Ising model on the compressed body-centred tetragonal lattice, with J₁, J₂, J₃, J₅, J₆ and h

The infinite compressed body-centred tetragonal lattice consists of the integer points (x, y, z) with all three coordinates even or all odd, with metric R² = 2x² + 2y² + z². Each site has a spin σ = ±1, and H = Σ J σᵢσⱼ − Σ h σᵢ, counting each pair once, with couplings labelled by symmetry class.

class | R² | example | pairs per site
1 | 4 | (0,0,0) to (0,0,2) | 1
2 | 5 | (0,0,0) to (1,1,1) | 4
3 | 8 | (0,0,0) to (2,0,0) | 2
5 | 13 | (0,0,0) to (1,1,3) | 4
6 | 16 | (0,0,0) to (2,2,0), Δz = 0 | 2

Bound the ground-state energy per site, E₀, for (J₁, J₂, J₃, J₅, J₆, h) = (3, 1, 3, 1, 3, 24), (10, 2, 1, −2, 3, 28), (10, 2, 10, 9, 8, 140), (5, 1, 3, 1, 1, 36), (8, −3, 4, 3, −1, 38) and (3, 3, 2, −2, 1, 2).

With spatial averages M = ⟨σ⟩ and C = ⟨σᵢσⱼ⟩, the energy per site is E = J₁C₁ + 4J₂C₂ + 2J₃C₃ + 4J₅C₅ + 2J₆C₆ − hM. An inequality that holds in every state of a small cluster can be averaged over all the cluster's symmetry images. That makes it a linear constraint on these moments in any configuration, periodic or not. Below, a, b, c, … are the values on a cluster's sites, in order, and brackets give the classes of their pairs. Each step adds a constraint that the last optimum violates, and minimizes E again. The steps were picked from a wider search, with the final certificate known.

For (3, 1, 3, 1, 3, 24), E = −24M + 3C₁ + 4C₂ + 6C₃ + 4C₅ + 6C₆. Term by term, E ≥ −47 at the moments (M, C₁, C₂, C₃, C₅, C₆) = (1, −1, −1, −1, −1, −1).
On the pair a (0,0,0), b (2,2,0) [in class 6], L₁ = ⟨(1−a)(1−b)⟩ = 1 − 2M + C₆ ≥ 0. It was −2 at the last optimum; now linear programming gives E ≥ −35 at (1, −1, −1, −1, −1, 1).
On (0,0,0), (2,0,0) [in class 3], L₂ = ⟨(1−a)(1−b)⟩ = 1 − 2M + C₃ ≥ 0. It was −2; now E ≥ −23 at (1, −1, −1, 1, −1, 1).
On (0,0,0), (0,0,2) [in class 1], L₃ = ⟨(1−a)(1−b)⟩ = 1 − 2M + C₁ ≥ 0. It was −2, but (0, −1, −1, −1, −1, −1) still reaches −23.
On the triangle a (0,0,0), b (2,0,0), c (1,1,1) [ac, bc in class 2; ab in 3], ⟨(a+b+c)²⟩ = 3 + 4C₂ + 2C₃ ≥ 1, as the sum is odd, so L₄ = 1 + 2C₂ + C₃ ≥ 0. It was −2; now E ≥ −19 at (0, −1, 0, −1, −1, −1).
On (0,0,0), (2,0,0), (0,2,0) [ab, ac in 3; bc in 6], (a+b+c)² ≥ 1 gives L₅ = 1 + 2C₃ + C₆ ≥ 0. It was −2; now E ≥ −55/3 at (1/3, −1/3, −1/3, −1/3, −1, −1/3).
On (0,0,0), (1,1,3) [in class 5], L₆ = ⟨(1−a)(1−b)⟩ = 1 − 2M + C₅ ≥ 0. It was −2/3; now E ≥ −47/3 at (1/3, −1/3, −1/3, −1/3, −1/3, −1/3).
On the rhombus a (0,0,0), b (−1,−1,1), c (1,1,1), d (0,0,2) [ad in 1; ab, ac, bd, cd in 2; bc in 6], ⟨(a+b+c+d−1)²⟩ = 5 − 8M + 2C₁ + 8C₂ + 2C₆ ≥ 1, so L₇ = 2 − 4M + C₁ + 4C₂ + C₆ ≥ 0. It was −4/3; now E ≥ −43/3 at (1/3, −1/3, 0, −1/3, −1/3, −1/3).
On the square a (0,0,0), b (2,0,0), c (0,2,0), d (2,2,0) [ab, ac, bd, cd in 3; ad, bc in 6], ⟨(a+b+c+d−1)²⟩ = 5 − 8M + 8C₃ + 4C₆ ≥ 1, so L₈ = 1 − 2M + 2C₃ + C₆ ≥ 0. It was −2/3; now E ≥ −13 at (0, −1, 0, 0, −1, −1).
On a (0,0,0), b (2,0,0), c (0,2,0), d (2,2,0), e (1,1,3) [ab, ac, bd, cd in 3; ae, be, ce, de in 5; ad, bc in 6], ⟨(a+b+c+d+e−2)²⟩ = 9 − 20M + 8C₃ + 8C₅ + 4C₆ ≥ 1, so L₉ = 2 − 5M + 2C₃ + 2C₅ + C₆ ≥ 0. It was −1; now E ≥ −11 at (1/2, 0, 0, 0, 1/4, 0).
The certificate is E + 11 = 2L₁ + 2L₃ + L₇ + L₈ + 2L₉, in which no term is negative. From above, a search of periodic cells suggests σ = −1 only where 3x + 2y + 3z ≡ 0, 4 mod 12 (6-site cell). Per cell 4 of 6, 12 of 24, 6 of 12, 12 of 24 and 8 of 12 pairs are antiparallel, and the moments are (1/3, −1/3, 0, 0, 0, −1/3), so E₀ = −11.
Relative to the ordering energy (a uniformly random configuration’s energy minus this one’s), 11, the gap went 327%, 218%, 109%, 109%, 73%, 67%, 42%, 30%, 18%, 0, and dropping one constraint reopens it to 36% (L₁), 18% (L₃), 18% (L₇), 6.1% (L₈) or 18% (L₉). The simpler choice of σ = −1 only at (0,0,0), with periods (0,2,0), (2,0,2), (2,0,−2) (4-site cell) has moments (1/2, 0, 0, 1/2, 0, 0), so the certificate's nonzero terms are L₈ = 1 and L₉ = 1/2, and it lies 1 + 2·(1/2) = 2 above the lower bound.

For (10, 2, 1, −2, 3, 28), E = −28M + 10C₁ + 8C₂ + 2C₃ − 8C₅ + 6C₆. With L₁ to L₉, E ≥ −24 at (0, −1, 0, 0, 1, −1).
On (0,0,0), (2,2,0), (1,1,3) [ac, bc in 5; ab in 6], (a+b−c)² ≥ 1 gives L₁₀ = 1 − 2C₅ + C₆ ≥ 0. It was −2; now E ≥ −18 at (1, 1, 0, 1, 1, 1).
On (0,0,0), (1,1,1) [in class 2], L₁₁ = ⟨(1−a)(1−b)⟩ = 1 − 2M + C₂ ≥ 0. It was −1, but (1/2, 0, 0, 0, 1/2, 0) still reaches −18.
On the tetrahedron a (0,0,0), b (2,0,0), c (0,2,0), d (1,1,3) [ab, ac in 3; ad, bd, cd in 5; bc in 6], ⟨(a+b+c−d−1)²⟩ = 5 − 4M + 4C₃ − 6C₅ + 2C₆ ≥ 1, so L₁₂ = 2 − 2M + 2C₃ − 3C₅ + C₆ ≥ 0. It was −1/2; now E ≥ −35/2 at (1/2, 0, 0, 1/4, 1/2, 0).
On a (1,1,−1), b (0,0,0), c (2,0,0), d (0,2,0), e (1,1,1) [ae in 1; ab, ac, ad, be, ce, de in 2; bc, bd in 3; cd in 6], ⟨(a+b+c+d+e−2)²⟩ = 9 − 20M + 2C₁ + 12C₂ + 4C₃ + 2C₆ ≥ 1, so L₁₃ = 4 − 10M + C₁ + 6C₂ + 2C₃ + C₆ ≥ 0. It was −1/2; now E ≥ −52/3 at (1/3, −1/3, 0, 0, 1/3, −1/3).
The certificate is E + 52/3 = (1/2)L₁ + (49/6)L₃ + (3/2)L₇ + 3L₁₀ + (2/3)L₁₂ + (1/3)L₁₃. Take σ = −1 only where 7x − y − 4z ≡ 0, 2, 6, 20 mod 24 (12-site cell). Per cell 8 of 12, 24 of 48, 12 of 24, 16 of 48 and 16 of 24 pairs are antiparallel, which matches the optimum, so E₀ = −52/3.
Relative to the ordering energy, 52/3, the gap went 38%, 3.8%, 3.8%, 0.96%, 0, and dropping one constraint reopens it to 73% (L₃), 12% (L₇), 27% (L₁₀) or 0.96% (L₁₃). Dropping just L₁ or L₁₂ costs nothing. For general couplings the multipliers are (J₃ + 4J₅ + 4J₆ − 2J₂)/2 on L₁, (4J₁ − 6J₂ − 3J₃ − 4J₅ − 4J₆ + h)/6 on L₃, (2J₁ + 2J₂ + 3J₃ + 4J₅ + 4J₆ − h)/2 on L₇, (h − 2J₁ − 6J₃ − 8J₅ − 4J₆)/2 on L₁₀, (2J₁ + 6J₃ + 4J₅ + 4J₆ − h)/3 on L₁₂ and (h − 2J₁ − 3J₃ − 4J₅ − 4J₆)/3 on L₁₃. Varying h alone, the proof holds for 27 ≤ h ≤ 30. Above 30 the structure is beaten by σ = −1 only where 3x − z ≡ 0 mod 8 (4-site cell), with moments (1/2, 0, 0, 1/2, 1/2, 0).

For (10, 2, 10, 9, 8, 140), E = −140M + 10C₁ + 8C₂ + 20C₃ + 36C₅ + 16C₆. With L₁ to L₁₃, E ≥ −66 at (3/5, 1/5, 1/5, 1/5, 1/5, 1/5).
On a (0,0,0), b (2,0,0), c (0,2,0), d (2,2,0), e (1,1,1), f (1,1,3) [ef in 1; ae, be, ce, de in 2; ab, ac, bd, cd in 3; af, bf, cf, df in 5; ad, bc in 6], ⟨(a+b+c+d+e+f−3)²⟩ = 15 − 36M + 2C₁ + 8C₂ + 8C₃ + 8C₅ + 4C₆ ≥ 1, so L₁₄ = 7 − 18M + C₁ + 4C₂ + 4C₃ + 4C₅ + 2C₆ ≥ 0. It was −4/5; now E ≥ −322/5 at (3/5, 1/5, 2/5, 1/5, 1/5, 1/5).
The certificate is E + 322/5 = (44/5)L₁ + (28/5)L₂ + 8L₃ + (108/5)L₆ + (16/5)L₉ + 2L₁₄. Take σ = −1 only where 6x + 3y + 5z ≡ 0, 1, 2 mod 15 (15-site cell). Per cell 6 of 15, 18 of 60, 12 of 30, 24 of 60 and 12 of 30 pairs are antiparallel, which matches the optimum, so E₀ = −322/5.
Relative to the ordering energy, 322/5, the gap went 2.5%, 0, and dropping one constraint reopens it to 7.8% (L₁), 2.5% (L₂), 15% (L₃), 34% (L₆), 2.5% (L₉) or 2.5% (L₁₄). As C₁ = 1/5 − (2/5)L₁ − (4/5)L₂ + L₃ − (4/5)L₆ + (2/5)L₉, any configuration within ε of E₀ has 1/5 − (1/7)ε ≤ C₁ ≤ 1/5 + (1/8)ε.

For (5, 1, 3, 1, 1, 36), E = −36M + 5C₁ + 4C₂ + 6C₃ + 4C₅ + 2C₆. With L₁ to L₁₄, E ≥ −17 at (2/3, 1/3, 1/3, 1/3, 1/3, 1/3).
The certificate is E + 17 = L₁ + 4L₂ + (9/2)L₃ + 2L₆ + 2L₁₁ + (1/2)L₁₄. Take σ = −1 only where 3x + 2y + 3z ≡ 0 mod 12 (6-site cell). Per cell 2 of 6, 8 of 24, 4 of 12, 8 of 24 and 4 of 12 pairs are antiparallel, which matches the optimum, so E₀ = −17.
Relative to the ordering energy, 17, dropping one constraint reopens the gap to 2.9% (L₁), 8.8% (L₂), 47% (L₃), 12% (L₆), 3.9% (L₁₁) or 2.4% (L₁₄). For general couplings the multipliers are (8J₆ + h − 2J₁ − 8J₂ − 4J₃ − 8J₅)/6 on L₁, (2J₃ + h − 2J₁ − 8J₂ − 8J₅ − 4J₆)/3 on L₂, (10J₁ − 8J₂ − 4J₃ − 8J₅ − 4J₆ + h)/12 on L₃, (4J₅ + h − 2J₁ − 8J₂ − 4J₃ − 4J₆)/3 on L₆, (4J₂ + h − 2J₁ − 4J₃ − 8J₅ − 4J₆)/3 on L₁₁ and (2J₁ + 8J₂ + 4J₃ + 8J₅ + 4J₆ − h)/12 on L₁₄. Varying J₅ alone, the proof holds for 1/4 ≤ J₅ ≤ 7/4. Below 1/4 the structure is beaten by σ = +1 everywhere, with moments (1, 1, 1, 1, 1, 1). Above 7/4 it is beaten by σ = −1 only where x + y + z ≡ 0 mod 4 (4-site cell), with moments (1/2, 0, 0, 0, 0, 1).

For (8, −3, 4, 3, −1, 38), E = −38M + 8C₁ − 12C₂ + 8C₃ + 12C₅ − 2C₆. With L₁ to L₁₄, E ≥ −38 at (0, −1, 1, −1/2, −1, 1).
On (0,0,0), (1,1,1), (0,0,2) [ac in 1; ab, bc in 2], (a−b+c)² ≥ 1 gives L₁₅ = 1 + C₁ − 2C₂ ≥ 0. It was −2; now E ≥ −28 at (1/3, −1/3, 1/3, −1/3, −1/3, 1).
On the tetrahedron a (0,0,0), b (2,0,0), c (1,−1,3), d (1,1,3) [ab, cd in 3; ac, ad, bc, bd in 5], ⟨(a+b+c+d−1)²⟩ = 5 − 8M + 4C₃ + 8C₅ ≥ 1, so L₁₆ = 1 − 2M + C₃ + 2C₅ ≥ 0. It was −2/3; now E ≥ −27 at (1/2, 0, 1/2, 0, 0, 1).
On a (0,0,0), b (2,0,0), c (1,−1,1), d (1,1,1), e (0,0,2), f (1,1,3) [ae, df in 1; ac, ad, bc, bd, ce, de, ef in 2; ab, cd in 3; be, cf in a further class 4, with R² = 12; af, bf in 5], ⟨(a+b−c−d+e+f−1)²⟩ = 7 − 4M − 10C₂ + 4C₃ + 4C₅ ≥ 1, so L₁₇ = 3 − 2M − 5C₂ + 2C₃ + 2C₅ ≥ 0. It was −1/2; now E ≥ −129/5 at (1/2, 0, 2/5, 0, 0, 1).
On a (1,−1,−1), b (1,1,−1), c (0,0,0), d (2,0,0), e (1,1,1), f (0,0,2), g (2,0,2) [be, cf, dg in 1; ac, ad, bc, bd, ce, de, ef, eg in 2; ab, cd, fg in 3; ae, cg, df in 4; af, ag, bf, bg in 5], ⟨(2a+2b−c−d+e+f+g−2)²⟩ = 17 − 20M − 16C₂ + 12C₃ + 16C₅ ≥ 1, so L₁₈ = 4 − 5M − 4C₂ + 3C₃ + 4C₅ ≥ 0. It was −1/10; now E ≥ −180/7 at (11/21, 1/21, 3/7, 1/21, 1/21, 1).
On a (1,1,−1), b (0,0,0), c (2,0,0), d (1,−1,1), e (1,1,1), f (0,0,2), g (2,0,2), add these lines, whose means follow the arrows:
  3d + e − (b + c) − 2a − 3(f + g) → −6M
  bf + cg → 2C₁
  −(bd + be + cd + ce + ef + eg) − 3(df + dg) → −12C₂
  3fg + bc + de → 5C₃
  2(af + ag) → 4C₅
  bg + cf − 2ad → 0, in class 4
Over 2⁷ states the least sum is −7, so L₁₉ = 7 − 6M + 2C₁ − 12C₂ + 5C₃ + 4C₅ ≥ 0. It was −16/21; now E ≥ −25 at (1/2, 0, 1/3, 0, 0, 1).
The certificate is E + 25 = (5/2)L₂ + 6L₃ + 7L₆ + (1/2)L₁₆ + L₁₉ + 2(1 − C₆). Take σ = −1 only where 3x + 3y + z ≡ 0, 1, 5 mod 12 (12-site cell). Per cell 6 of 12, 16 of 48, 12 of 24, 24 of 48 and 0 of 24 pairs are antiparallel, which matches the optimum, so E₀ = −25.
Relative to the ordering energy, 25, the gap went 52%, 12%, 8.0%, 3.2%, 2.9%, 0, and dropping one constraint reopens it to 3.6% (L₂), 13% (L₃), 15% (L₆), 0.36% (L₁₆) or 2.9% (L₁₉). The simpler choice of σ = +1 everywhere has moments (1, 1, 1, 1, 1, 1), so the certificate's nonzero term is L₁₆ = 2, and it lies (1/2)·2 = 1 above the lower bound.

For (3, 3, 2, −2, 1, 2), E = −2M + 3C₁ + 12C₂ + 4C₃ − 8C₅ + 2C₆. With L₁ to L₁₉, E ≥ −16 at (−1/2, −1, −1, 1, 1, 1).
On the sites of L₁₅, (a+b+c)² ≥ 1 gives L₂₀ = 1 + C₁ + 2C₂ ≥ 0. It was −2; now E ≥ −61/5 at (1/5, 1/5, −3/5, 1/5, 1, 1).
On (0,0,0), (2,0,0), (1,1,3) [ab in 3; ac, bc in 5], (a+b−c)² ≥ 1 gives L₂₁ = 1 + C₃ − 2C₅ ≥ 0. It was −4/5; now E ≥ −11 at (0, 1, −1, 1, 1, 1).
On the sites of L₁₄, ⟨(a+b+c+d+e−2f)²⟩ = 9 − 4C₁ + 8C₂ + 8C₃ − 16C₅ + 4C₆ ≥ 1, so L₂₂ = 2 − C₁ + 2C₂ + 2C₃ − 4C₅ + C₆ ≥ 0. It was −2; now E ≥ −44/5 at (1/10, −3/5, −1/5, −1/5, 2/5, −1/5).
On a (1,1,−1), b (0,0,0), c (2,0,0), d (0,2,0), e (2,2,0), f (1,1,1), g (1,1,3), add:
  2af → 2C₁
  ab + ac + ad + ae + bf + cf + df + ef → 8C₂
  bc + bd + ce + de → 4C₃
  −(bg + cg + dg + eg) → −4C₅
  be + cd → 2C₆
Over 2⁷ states the least sum is −4, so L₂₃ = 2 + C₁ + 4C₂ + 2C₃ − 2C₅ + C₆ ≥ 0. It was −4/5; now E ≥ −26/3 at (1/6, −1/3, −1/3, 1/3, 2/3, 1/3).
On a (1,−1,−1), b (1,1,−1), c (0,0,0), d (2,0,0), e (1,−1,1), f (1,1,1), g (0,0,2), k (2,0,2), add:
  −(a + b + g + k) − 2(c + d + e + f) → −12M
  2(ac + ad + bc + bd + ce + cf + de + df + eg + ek + fg + fk) → 24C₂
  5(ab + gk) + 2(cd + ef) → 14C₃
  −4(ag + ak + bg + bk) → −16C₅
Over 2⁸ states the least sum is −14, so L₂₄ = 7 − 6M + 12C₂ + 7C₃ − 8C₅ ≥ 0. It was −1; now E ≥ −25/3 at (0, −1/3, −1/3, 1/3, 2/3, 1/3).
The certificate is E + 25/3 = (4/3)L₁₀ + 3L₂₀ + (1/3)L₂₁ + (1/3)L₂₂ + (1/3)L₂₃ + (1/3)L₂₄. Take σ = −1 only where x − y − 4z ≡ 0, 2, 4 mod 12 (6-site cell). Per cell 4 of 6, 16 of 24, 4 of 12, 4 of 24 and 4 of 12 pairs are antiparallel, which matches the optimum, so E₀ = −25/3.
Relative to the ordering energy, 25/3, the gap went 92%, 46%, 32%, 5.6%, 4.0%, 0, and dropping one constraint reopens it to 8.0% (L₁₀), 32% (L₂₀), 4.0% (L₂₁), 8.0% (L₂₂), 4.0% (L₂₃) or 4.0% (L₂₄). As C₂ = −1/3 − (1/6)L₁₀ + (1/2)L₂₀ − (1/3)L₂₁ + (1/3)L₂₂ − (1/6)L₂₃, any configuration within ε of E₀ has −1/3 − ε ≤ C₂ ≤ −1/3 + ε.

The searches whose results were kept took 2 s.